N-representability conditions along a potential curve: starting from two C–C π bonds and one Si–C σ bond of the molecule CC#C[SiH3]

We compare three geometries.
A. The molecule C₃H₆Si (SMILES CC#C[SiH3], with its heavy atoms numbered from the left). Its heavy atoms lie along y. Bond lengths in Å: C2–C3 1.21; C3–Si 1.84.
B. The molecule C₃H₆Si, with its C2–C3 bond stretched from 1.21 to 1.40 Å. Its heavy atoms lie along y. Bond lengths in Å: C3–Si 1.84.
C. The molecule C₃H₆Si, with its C2–C3 bond stretched from 1.21 to 3.10 Å. Its heavy atoms lie along y. Bond lengths in Å: C3–Si 1.84.

We keep 6 electrons in 6 localized RHF/cc-pVDZ orbitals, and freeze the other 32. Filled in the mean field: 1 = σ(C3–Si), 2 = πx(C2–C3), 3 = πz(C2–C3). Empty: 4 = πx*(C2–C3), 5 = πz*(C2–C3), 6 = σ*(C3–Si).

H = Σ h_pq E_pq + ½ Σ (pq|rs)(E_pq E_rs − δ_qr E_ps), where E_pq = a_p†a_q + b_p†b_q, and a and b annihilate up and down electrons. Our bounds are for this finite model, defined by these rounded integrals, with h_pq = h_qp, (pq|rs) = (qp|rs) = (rs|pq) and all others zero. Repulsion integrals under 8 were replaced by their mean field. All energies are in millihartree. H leaves out the nuclear repulsion and the frozen electrons' energy, which change with the geometry, so only the gaps can be compared between geometries. Each integral is given at A/B/C.
h11 = −2759/−2743/−2842, h22 = −2449/−2286/−2121, h33 = −2449/−2286/−2121, h44 = −2126/−2071/−1261, h55 = −2126/−2071/−1261, h66 = −1607/−1560/−1487, h16 = −409/−376/−318, h24 = 209/224/441, h35 = 209/224/441
(11|11) = 631/636/557, (11|22) = 381/369/438, (11|33) = 381/369/438, (11|44) = 405/389/209, (11|55) = 405/389/209, (11|66) = 470/462/373, (22|22) = 470/435/399, (22|33) = 432/401/364, (22|44) = 483/454/250, (22|55) = 448/421/237, (22|66) = 297/283/291, (33|33) = 470/435/399, (33|44) = 448/421/237, (33|55) = 483/454/250, (33|66) = 297/283/291, (44|44) = 526/501/493, (44|55) = 484/462/447, (44|66) = 313/294/147, (55|55) = 526/501/493, (55|66) = 313/294/147, (66|66) = 420/412/383
(12|12) = 24/29/78, (13|13) = 24/29/78, (14|14) = 36/37/15, (15|15) = 36/37/15, (16|16) = 98/93/58, (23|23) = 19/17/17, (24|24) = 133/136/88, (25|25) = 14/13/0, (26|26) = 8/8/15, (34|34) = 14/13/0, (35|35) = 133/136/88, (36|36) = 8/8/15, (45|45) = 21/20/23, (46|46) = 15/13/0, (56|56) = 15/13/0
(11|16) = 99/100/81, (11|24) = −118/−128/−123, (11|35) = −118/−128/−123, (22|16) = 82/74/68, (22|24) = 0/0/−84, (22|35) = 0/0/−72, (33|16) = 82/74/68, (33|24) = 0/0/−72, (33|35) = 0/0/−84, (44|16) = 97/88/27, (44|24) = 9/12/99, (44|35) = 8/10/86, (55|16) = 97/88/27, (55|24) = 8/10/86, (55|35) = 9/12/99, (66|16) = 45/38/0, (66|24) = −87/−88/−74, (66|35) = −87/−88/−74
(12|14) = −27/−32/−34, (12|26) = 10/10/19, (12|46) = −16/−16/−12, (13|15) = −27/−32/−34, (13|36) = 10/10/19, (13|56) = −16/−16/−12, (14|26) = −13/−12/−9, (14|46) = 21/20/0, (15|36) = −13/−12/−9, (15|56) = 21/20/0, (16|24) = −40/−41/−27, (16|35) = −40/−41/−27, (23|45) = 18/16/0, (24|35) = 106/110/76, (25|34) = 14/13/0, (26|46) = −10/−10/0, (36|56) = −10/−10/0

We want one set of conditions that bounds the energy E of the lowest singlet well at all three geometries. Which are needed where? The variational 2-RDM (two-electron reduced density matrix) lower bound, or bootstrap, is a semidefinite program. Its unknowns are the one- and two-body moments (expectation values), and it minimizes ⟨H⟩ under conditions that the true state meets. The moments that it finds, the minimizer, need not be those of any state. They can be taken real, and averaged over spin rotations and the changes of orbitals' signs that leave H unchanged. We start with the sum rules ⟨N⟩ = 6, ⟨E_pq N⟩ = 6⟨E_pq⟩ and ⟨S²⟩ = 0, and with ⟨O†O⟩ ≥ 0 for every O that removes two electrons (the P condition), adds two (Q) or moves one (G). At each step we try further conditions, going on to larger ones, up to a limit, if none gains much. We shortlist them by their results, and from that list keep the cheapest that lowers the largest gap at least two thirds as much as the best.

For orbital 1, say, α1 = a1†a1, β1 = b1†b1, α1′ = 1 − α1, n1 = E11, m1 = 2 − n1, S1 is its spin, and z1, s1 and d1 project on zero, single and double occupation. Numbers are computed in floating point unless they are called proved. Proved bounds are rounded outwards. Unproved energies and gains can be off by 1 in their last digit, as we round them so that they add up. Working uses the printed numbers, an expectation value given without working uses the unrounded moments, and a 0 may be a small number rounded.

The upper bounds come from trial states. Their main configurations are given as the number of electrons in each orbital, with their weights rounded down.
At A, the lowest singlet eigenvector is at −9174.932, with 222000 94.2%, 211110 1.8%, 202200 1.3%, 220020 1.3%, 022002 0.38%, 112101 0.18%.
At B, the lowest singlet eigenvector is at −8806.922, with 222000 91.8%, 211110 2.5%, 202200 2.1%, 220020 2.1%, 022002 0.31%, 200220 0.24%.
At C, the lowest singlet eigenvector is at −8328.416, with 222000 59.1%, 211110 15.9%, 212100 5.3%, 221010 5.3%, 202200 4.0%, 220020 4.0%.

Step 1. P, Q and G leave gaps of 4.884, 6.125 and 2.153.

We look at A. We show a few of the moments, rounded, in units of 10⁻⁴. We mostly pick ones that differ a lot from the trial state's, or that a test below depends on.
moment | meaning | trial state | minimizer
z1 | σ(C3–Si) empty | 49 | 85
n4n6 | electrons in πx*(C2–C3) times electrons in σ*(C3–Si) | 28 | 107
n5n6 | electrons in πz*(C2–C3) times electrons in σ*(C3–Si) | 28 | 107
S2·S3 | spin correlation of πx(C2–C3) and πz(C2–C3) | −61 | −91
E61² | a pair from σ(C3–Si) to σ*(C3–Si) | −1280 | −1579
E21E64 | electrons from σ(C3–Si) to πx(C2–C3) and from πx*(C2–C3) to σ*(C3–Si) | 211 | 253
E42E53 | electrons from πx(C2–C3) to πx*(C2–C3) and from πz(C2–C3) to πz*(C2–C3) | −2623 | −2912
Against the trial state, the minimizer changes the terms of H that move no electrons by +7.31. Among the others, it saves most on moving two electrons from πx(C2–C3) and πz(C2–C3) to πx*(C2–C3) and πz*(C2–C3) (−6.11), then a pair from σ(C3–Si) to σ*(C3–Si) (−2.93).
With K = n4 + n5 + n6 electrons excited, ⟨K(K − 1)⟩/⟨K⟩ would be 1 for double excitations alone. It is 1.11 in the trial state and 1.37 in the minimizer, whose excitations come in larger bunches.

To find the numbered tests, we scan thousands of simple inequalities at the minimizer, and pick a few that it breaks, favouring short ones with a large estimated gain. For contrast, we sometimes add one that it meets.

Erdahl's T2 condition is ⟨O†O + OO†⟩ ≥ 0 for any sum O of products of a creator followed by two annihilators. The three-body terms cancel.
(1) This tests the amplitude for moving two electrons from σ(C3–Si) and πx*(C2–C3) to πx(C2–C3) and σ*(C3–Si) with the T2 operators u = b1†a1a6, v = b2†a1a4 and w = b3†a1a5, writing (u,v) for ⟨u†v + vu†⟩.
(u,u) = ⟨α1β1′α6 + α1′β1α6′⟩ = ⟨½ m1 − z1 + ⅔ S1·S6⟩ = ½(173) − 85 + ⅔(−6) = −2.5, which is already impossible
(v,v) = ⟨α1β2′α4 + α1′β2α4′⟩ = ⟨½ m1 − ¼ m1m2 − ¼ m1n4 + ¼ m2n4 + ⅓ S1·S2 + ⅓ S1·S4 + ⅓ S2·S4⟩ = ½(173) − ¼(104) − ¼(114) + ¼(911) + ⅓(−3) + ⅓(5) + ⅓(−144) ≈ 212
(w,w) = ⟨α1β3′α5 + α1′β3α5′⟩ = ⟨½ m1 − ¼ m1m3 − ¼ m1n5 + ¼ m3n5 + ⅓ S1·S3 + ⅓ S1·S5 + ⅓ S3·S5⟩ = ½(173) − ¼(104) − ¼(114) + ¼(911) + ⅓(−3) + ⅓(5) + ⅓(−144) ≈ 212
(u,v) = ⟨−a6†b2†b1a4⟩ = ⟨−⅓ E21E64 − ⅙ E61E24⟩ = −⅓(253) − ⅙(−220) ≈ −48
(u,w) = ⟨−a6†b3†b1a5⟩ = ⟨−⅓ E31E65 − ⅙ E61E35⟩ = −⅓(253) − ⅙(−220) ≈ −48
(v,w) = ⟨−a5†b2†b3a4⟩ = ⟨−⅓ E23E54 − ⅙ E53E24⟩ = −⅓(−609) − ⅙(734) ≈ 81
For O = 8u + v + w, (O,O) = 64(−2.5) + 212 + 212 + 16(−48) + 16(−48) + 2(81) = −1110, which is impossible. The trial state gives 144.

We look at B.
moment | meaning | trial state | minimizer
z1 | σ(C3–Si) empty | 44 | 80
n4n6 | electrons in πx*(C2–C3) times electrons in σ*(C3–Si) | 34 | 131
n5n6 | electrons in πz*(C2–C3) times electrons in σ*(C3–Si) | 34 | 131
E21E64 | electrons from σ(C3–Si) to πx(C2–C3) and from πx*(C2–C3) to σ*(C3–Si) | 257 | 310
E42E53 | electrons from πx(C2–C3) to πx*(C2–C3) and from πz(C2–C3) to πz*(C2–C3) | −3035 | −3420
Against the trial state, the minimizer changes the terms of H that move no electrons by +9.17. Among the others, it saves most on moving two electrons from πx(C2–C3) and πz(C2–C3) to πx*(C2–C3) and πz*(C2–C3) (−8.13), then a pair from σ(C3–Si) to σ*(C3–Si) (−3.02), then a pair from πx(C2–C3) to πx*(C2–C3) (−2.51).
⟨K(K − 1)⟩/⟨K⟩ is 1.33, against 1.15 in the trial state.

(2) This tests the amplitude for moving two electrons from σ(C3–Si) and πx*(C2–C3) to πx(C2–C3) and σ*(C3–Si) with the T2 operators u = b1†a1a6, v = b1†a2a4 and w = b2†a1a4.
(u,u) = ⟨α1β1′α6 + α1′β1α6′⟩ = ⟨½ m1 − z1 + ⅔ S1·S6⟩ = −2, which is already impossible
(v,v) = ⟨β1′α2α4 + β1α2′α4′⟩ = ⟨½ m2 − ¼ m1m2 + ¼ m1n4 − ¼ m2n4 + ⅓ S1·S2 + ⅓ S1·S4 + ⅓ S2·S4⟩ = 16
(w,w) = ⟨α1β2′α4 + α1′β2α4′⟩ = ⟨½ m1 − ¼ m1m2 − ¼ m1n4 + ¼ m2n4 + ⅓ S1·S2 + ⅓ S1·S4 + ⅓ S2·S4⟩ = 320
(u,v) = ⟨a1†a6†a4a2⟩ = ⟨⅙ E12E64 − ⅙ E62E14⟩ = 1
(u,w) = ⟨−a6†b2†b1a4⟩ = ⟨−⅓ E21E64 − ⅙ E61E24⟩ = −57
(v,w) = ⟨−a2†b2†b1a1⟩ = ⟨−½ E21²⟩ = −48
For O = 6u + 2v + w, (O,O) = 36(−2) + 4(16) + 320 + 24(1) + 12(−57) + 4(−48) = −540, which is impossible. The trial state gives 272.

(3) The spin of σ(C3–Si) can't pair fully with πx(C2–C3), πz(C2–C3) and σ*(C3–Si) at once. They have spin j ≤ 3/2, and its product with a spin ½ is at least −(j + 1)/2. So S1·(S2 + S3 + S6) ≥ −(5/4) s1.
⟨(5/4) s1 + S1·S2 + S1·S3 + S1·S6⟩ = (5/4)(9) + (−7) + (−7) + (−9) = −11.75, which is impossible. The trial state gives 13.8. Mixing in 11.75/25.55 ≈ 46% of the trial state would repair it, so alone it can close at most that much of the gap.

We look at C. The unit is now 10⁻⁵.
moment | meaning | trial state | minimizer
z1 | σ(C3–Si) empty | 113 | 216
m1n6 | holes in σ(C3–Si) times electrons in σ*(C3–Si) | 680 | 1100
S2·S5 | spin correlation of πx(C2–C3) and πz*(C2–C3) | −1076 | −2577
S3·S4 | spin correlation of πz(C2–C3) and πx*(C2–C3) | −1076 | −2577
E61² | a pair from σ(C3–Si) to σ*(C3–Si) | −6441 | −8532
Against the trial state, the minimizer changes the terms of H that move no electrons by +2.38. Among the others, it saves most on moving a pair from σ(C3–Si) to σ*(C3–Si) (−1.21), then two electrons from σ(C3–Si) and πx(C2–C3) to πx*(C2–C3) and σ*(C3–Si) (−0.63), then two electrons from σ(C3–Si) and πz(C2–C3) to πz*(C2–C3) and σ*(C3–Si) (−0.63).

(4) X = n6 − m1, the electrons in σ(C3–Si) and σ*(C3–Si) less 2, takes integer values, so X² ≥ X.
⟨X⟩ = ⟨n6 − m1⟩ = 656 − 597 = 59
⟨X²⟩ = ⟨m1 + n6 + 2 z1 + 2 d6 − 2 m1n6⟩ = 597 + 656 + 2(216) + 2(259) − 2(1100) = 3
⟨½X(X − 1)⟩ = ½(3) − ½(59) = −28, which is impossible. The trial state gives 53. So alone it can close at most 28/81 ≈ 35% of the gap.

(5) Let T = S1 + S2 + S6, the spin of σ(C3–Si), πx(C2–C3) and σ*(C3–Si), and X = s2 − s1 − s6. If just 2 is singly occupied, X = 1 and a spin is left over, so T² ≥ ¾. Otherwise X ≤ 0. So T² ≥ ¾X.
⟨T² − ¾X⟩ = ⟨(3/2) s1 + (3/2) s6 + 2 S1·S2 + 2 S1·S6 + 2 S2·S6⟩ = (3/2)(164) + (3/2)(138) + 2(−60) + 2(−31) + 2(20) = 311, so it holds. The trial state gives 555.

T1 is like T2, but for products of three annihilators. T2′ extends T2 by letting each of its two squares add its own single annihilators, on any of the same orbitals, to O. Braces limit O to some orbitals. Three sets in braces give the orbitals for each of O's three factors. Doublet or quartet limits O to that spin. We can ask that a few orbitals have a positive reduced density matrix, with only the electron numbers and spins that the other orbitals can complete. Its higher moments are new unknowns, shared with any other condition on those orbitals.
A condition's cost is its number of Lagrange multipliers: one for an equation or inequality, and r(r + 1)/2 for each spin block with r rows, which makes 2034 for P, Q and G. Its gain is the rise in the bound when we add it and solve again.
To search for good orbitals for a type of condition, we estimate the gains of many choices at one geometry, solve with up to three of the most promising, and list the best at that geometry. Other candidates may just take the orbitals of a numbered test. In all we solve with 34 conditions, and list 15. From a long list like this one we also drop some at random, but never the best of all at that geometry.
condition | cost | gain at A | gain at B | gain at C | largest gap
(1) alone | 1 | 0.746 | 0.589 | 0.014 | 5.536
(3) alone | 1 | 0.092 | 0.094 | 0.000 | 6.031
(4) alone | 1 | 0.000 | 0.000 | 0.011 | 6.125
(2) with any coefficients | 6 | 0.471 | 0.342 | 0.000 | 5.783
(4) for every choice of orbitals | 15 | 0.005 | 0.006 | 0.011 | 6.119
density matrix of {1,5,6} | 105 | 0.427 | 0.395 | 0.050 | 5.730
density matrix of {1,2,6} | 105 | 0.431 | 0.374 | 0.154 | 5.751
T1 on {1,2}{4,6}{1,2,4,6} | 146 | 0.844 | 0.728 | 0.044 | 5.397
T1 on {1,2,4,6} | 220 | 1.031 | 0.916 | 0.085 | 5.209
T2′ on {1,3,5}†{1}{1,5,6} | 297 | 0.677 | 0.533 | 0.012 | 5.592
quartet T2 on {1,2,4,6} | 300 | 0.966 | 0.790 | 0.070 | 5.335
density matrices of {1,3,5}, {1,4,6} and {1,5,6} | 315 | 0.699 | 0.645 | 0.075 | 5.480
density matrices of {1,3,5}, {1,3,6}, {1,4,6} and {1,5,6} | 420 | 0.743 | 0.689 | 0.181 | 5.436
quartet T2 on {1,2,4,5}†{1,4,5,6}{2,4,5,6} | 820 | 1.326 | 1.269 | 0.019 | 4.856
T1 on {1,2,4,5,6} | 875 | 1.478 | 1.414 | 0.113 | 4.711
We keep quartet T2 on {1,2,4,5}†{1,4,5,6}{2,4,5,6}, and the gaps become 3.558, 4.856 and 2.134.

Step 2. The largest gap is at B. The unit is now 10⁻⁴.
moment | meaning | trial state | minimizer
d5 | πz*(C2–C3) doubly occupied | 250 | 302
m3 | holes in πz(C2–C3) | 776 | 872
n5 | electrons in πz*(C2–C3) | 784 | 875
m1n5 | holes in σ(C3–Si) times electrons in πz*(C2–C3) | 51 | 133
E42E53 | electrons from πx(C2–C3) to πx*(C2–C3) and from πz(C2–C3) to πz*(C2–C3) | −3035 | −3361

(6) An odd number of electrons in σ(C3–Si), πz*(C2–C3) and σ*(C3–Si) leaves a net spin. With Y = m1 − n5 − n6 + 1 and T = S1 − S5 − S6, Y + 2Tz is odd, so its square is at least 1, and averaging over rotations gives 3Y² + 4T² ≥ 3.
⟨Y²⟩ = ⟨1 + 3 m1 − n5 − n6 + 2 z1 + 2 d5 + 2 d6 − 2 m1n5 − 2 m1n6 + 2 n5n6⟩ = 10000 + 3(159) − 875 − 151 + 2(58) + 2(302) + 2(47) − 2(133) − 2(259) + 2(97) = 9675
⟨T²⟩ = ⟨¾ s1 + ¾ s5 + ¾ s6 − 2 S1·S5 − 2 S1·S6 + 2 S5·S6⟩ = ¾(43) + ¾(272) + ¾(57) − 2(14) − 2(−6) + 2(−27) = 209
⟨3Y² + 4T² − 3⟩ = 3(9675) + 4(209) − 30000 = −139, which is impossible. The trial state gives 343.

(7) This tests the spins and occupations of πz(C2–C3), πx*(C2–C3) and πz*(C2–C3) with the T2 operators u = b5†a3a5, v = b6†a3a6 and w = b4†a3a4.
(u,u) = ⟨α3α5β5′ + α3′α5′β5⟩ = ⟨½ n5 − d5 + ⅔ S3·S5⟩ = ½(875) − 302 + ⅔(−175) ≈ 18.8
(v,v) = ⟨α3α6β6′ + α3′α6′β6⟩ = ⟨½ n6 − d6 + ⅔ S3·S6⟩ = ½(151) − 47 + ⅔(8) ≈ 34
(w,w) = ⟨α3α4β4′ + α3′α4′β4⟩ = ⟨½ n4 − d4 + ⅔ S3·S4⟩ = ½(863) − 283 + ⅔(54) = 184.5
(u,v) = ⟨−a5†b6†b5a6⟩ = ⟨⅔ S5·S6⟩ = ⅔(−27) = −18
(u,w) = ⟨−a4†b5†b4a5⟩ = ⟨⅔ S4·S5⟩ = ⅔(−81) = −54
(v,w) = ⟨−a4†b6†b4a6⟩ = ⟨⅔ S4·S6⟩ = ⅔(−22) ≈ −14.7
For O = 5u + 3v + 2w, (O,O) = 25(18.8) + 9(34) + 4(184.5) + 30(−18) + 20(−54) + 12(−14.7) ≈ −282, which is impossible. The trial state gives 45.

We solve with 32 conditions, and list 11.
condition | cost | gain at A | gain at B | gain at C | largest gap
(7) with any coefficients | 6 | 0.122 | 0.195 | 0.000 | 4.661
T1 on {2,3,5} | 37 | 0.062 | 0.076 | 0.000 | 4.780
quartet T2 on {1,3,6} | 45 | 0.036 | 0.045 | 0.026 | 4.811
T2 on {4,5}†{4}{2,3} | 46 | 0.035 | 0.088 | 0.000 | 4.768
density matrix of {1,5,6} | 105 | 0.101 | 0.126 | 0.040 | 4.730
T1 on {3,6}{1,5,6}{3,5,6} | 146 | 0.449 | 0.475 | 0.020 | 4.381
T1 on {1,3,5,6} | 220 | 0.642 | 0.707 | 0.070 | 4.149
T2′ on {1,3,6} | 606 | 0.066 | 0.107 | 0.069 | 4.749
T1 on {1,2,3,5,6} | 875 | 0.836 | 0.964 | 0.331 | 3.892
density matrices of {1,2,3,5} and {1,3,5,6} | 1720 | 1.226 | 1.334 | 0.639 | 3.522
quartet T2 on {1,2,3,4,6}†{1,2,3,4}{2,3,4,5,6} | 2485 | 1.313 | 1.558 | 0.297 | 3.298
We keep the density matrices of {1,2,3,5} and {1,3,5,6}, and the gaps become 2.332, 3.522 and 1.495.

Step 3. The largest gap is at B.
moment | meaning | trial state | minimizer
m3 | holes in πz(C2–C3) | 776 | 849
n5 | electrons in πz*(C2–C3) | 784 | 856
m2n4 | holes in πx(C2–C3) times electrons in πx*(C2–C3) | 1254 | 1384
E42E53 | electrons from πx(C2–C3) to πx*(C2–C3) and from πz(C2–C3) to πz*(C2–C3) | −3035 | −3305
E53E24 | electrons from πz(C2–C3) to πz*(C2–C3) and from πx*(C2–C3) to πx(C2–C3) | 905 | 1049

(8) This tests the amplitude for moving two electrons from πz(C2–C3) and πx*(C2–C3) to πx(C2–C3) and πz*(C2–C3) with the T1 operators u = a2b4a5, v = a3a4b4 and w = b1a5a6.
(u,u) = ⟨α2β4α5 + α2′β4′α5′⟩ = ⟨½ m2 − ¼ m2n4 − ¼ m2n5 + ¼ n4n5 − ⅓ S2·S4 + ⅓ S2·S5 − ⅓ S4·S5⟩ = 185
(v,v) = ⟨α3α4β4 + α3′α4′β4′⟩ = ⟨½ m3 + d4 − ½ m3n4⟩ = 508
(w,w) = ⟨β1α5α6 + β1′α5′α6′⟩ = ⟨½ m1 − ¼ m1n5 − ¼ m1n6 + ¼ n5n6 − ⅓ S1·S5 − ⅓ S1·S6 + ⅓ S5·S6⟩ = 11
(u,v) = ⟨−a2†a5†a4a3⟩ = ⟨−⅙ E23E54 + ⅙ E53E24⟩ = 316
(u,w) = ⟨a6†b1†b4a2⟩ = ⟨⅙ E12E64 + ⅓ E62E14⟩ = 7
(v,w) = 0
For O = 5u − 3v − 2w, (O,O) = 25(185) + 9(508) + 4(11) − 30(316) − 20(7) + 12(0) = −379, which is impossible. The trial state gives 138.

(9) This tests the amplitude for moving two electrons from πz(C2–C3) and πx*(C2–C3) to πx(C2–C3) and πz*(C2–C3) with the T2 operators u = b3†a3a4, v = b3†a2a5 and w = b1†a1a4.
(u,u) = ⟨α3β3′α4 + α3′β3α4′⟩ = ⟨½ m3 − z3 + ⅔ S3·S4⟩ = ½(849) − 271 + ⅔(60) = 193.5
(v,v) = ⟨α2β3′α5 + α2′β3α5′⟩ = ⟨½ m2 − ¼ m2m3 − ¼ m2n5 + ¼ m3n5 + ⅓ S2·S3 + ⅓ S2·S5 + ⅓ S3·S5⟩ = ½(846) − ¼(374) − ¼(388) + ¼(1373) + ⅓(−92) + ⅓(60) + ⅓(−181) ≈ 505
(w,w) = ⟨α1β1′α4 + α1′β1α4′⟩ = ⟨½ m1 − z1 + ⅔ S1·S4⟩ = ½(148) − 48 + ⅔(6) = 30
(u,v) = ⟨a2†a5†a4a3⟩ = ⟨⅙ E23E54 − ⅙ E53E24⟩ = ⅙(−846) − ⅙(1049) ≈ −316
(u,w) = ⟨−a1†b3†b1a3⟩ = ⟨⅔ S1·S3⟩ = ⅔(−22) ≈ −14.7
(v,w) = 0
For O = 5u + 3v + 2w, (O,O) = 25(193.5) + 9(505) + 4(30) + 30(−316) + 20(−14.7) + 12(0) = −271.5, which is impossible. The trial state gives 99.

We solve with 16 conditions, and list 11.
condition | cost | gain at A | gain at B | gain at C | largest gap
(9) with any coefficients | 6 | 0.042 | 0.150 | 0.000 | 3.372
(8) with any coefficients | 6 | 0.069 | 0.198 | 0.000 | 3.324
T1 on {2,3,4,5} | 220 | 0.076 | 0.238 | 0.002 | 3.284
T1 on {1,4}{3,5}{1,2,4,6} | 355 | 0.204 | 0.388 | 0.052 | 3.134
T2 on {1,3}†{4,5}{1,2,3} | 378 | 0.042 | 0.150 | 0.000 | 3.372
doublet T2 on {2,3,4,5}†{2,3}{4,5} | 528 | 0.059 | 0.224 | 0.000 | 3.298
T2 on {2,3,4,5}†{2,3}{4,5} | 664 | 0.059 | 0.224 | 0.000 | 3.298
quartet T2 on {2,3,4,5,6} | 1275 | 0.139 | 0.304 | 0.002 | 3.218
quartet T2 on {1,2,4,6}†{1,3,4,5,6}{2,3,4,5,6} | 1830 | 0.243 | 0.430 | 0.027 | 3.092
T2 on {1,2,4,6} | 2380 | 0.332 | 0.358 | 0.119 | 3.164
all of T1 | 2695 | 0.687 | 0.956 | 0.230 | 2.566
We keep all of T1, and the gaps become 1.645, 2.566 and 1.265.

In one more step we find no promising test that differs much from the earlier ones. We solve with 6 conditions, but the one that we would keep lowers the largest gap by only 3%. We stop without it.

The non-parallelity error, the largest gap less the smallest, has gone from 3.972 to 1.301. For comparison, P, Q and G would leave 1.821, 2.800 and 1.643 with all of T1 at a cost of 2695, or 0.499, 0.927 and 0.268 with all of T2′ at a cost of 30201.

For the conditions that we kept, the Lagrange multipliers write H as a constant plus terms with nonnegative expectation values (a sum-of-squares certificate, too long to print). Rounding them and the trial states, checking in exact arithmetic and rounding the result outwards proves −9176.578 ≤ E(A) ≤ −9174.931, −8809.489 ≤ E(B) ≤ −8806.922 and −8329.681 ≤ E(C) ≤ −8328.415.
Evaluating the certificate in the trial state shows where the remaining gap at B is, rounded so as to add up: 0.013 in P, 0.272 in Q, 1.668 in G, 0.270 in the density matrices of {1,2,3,5} and {1,3,5,6} and 0.343 in all of T1. The other condition has under 0.001.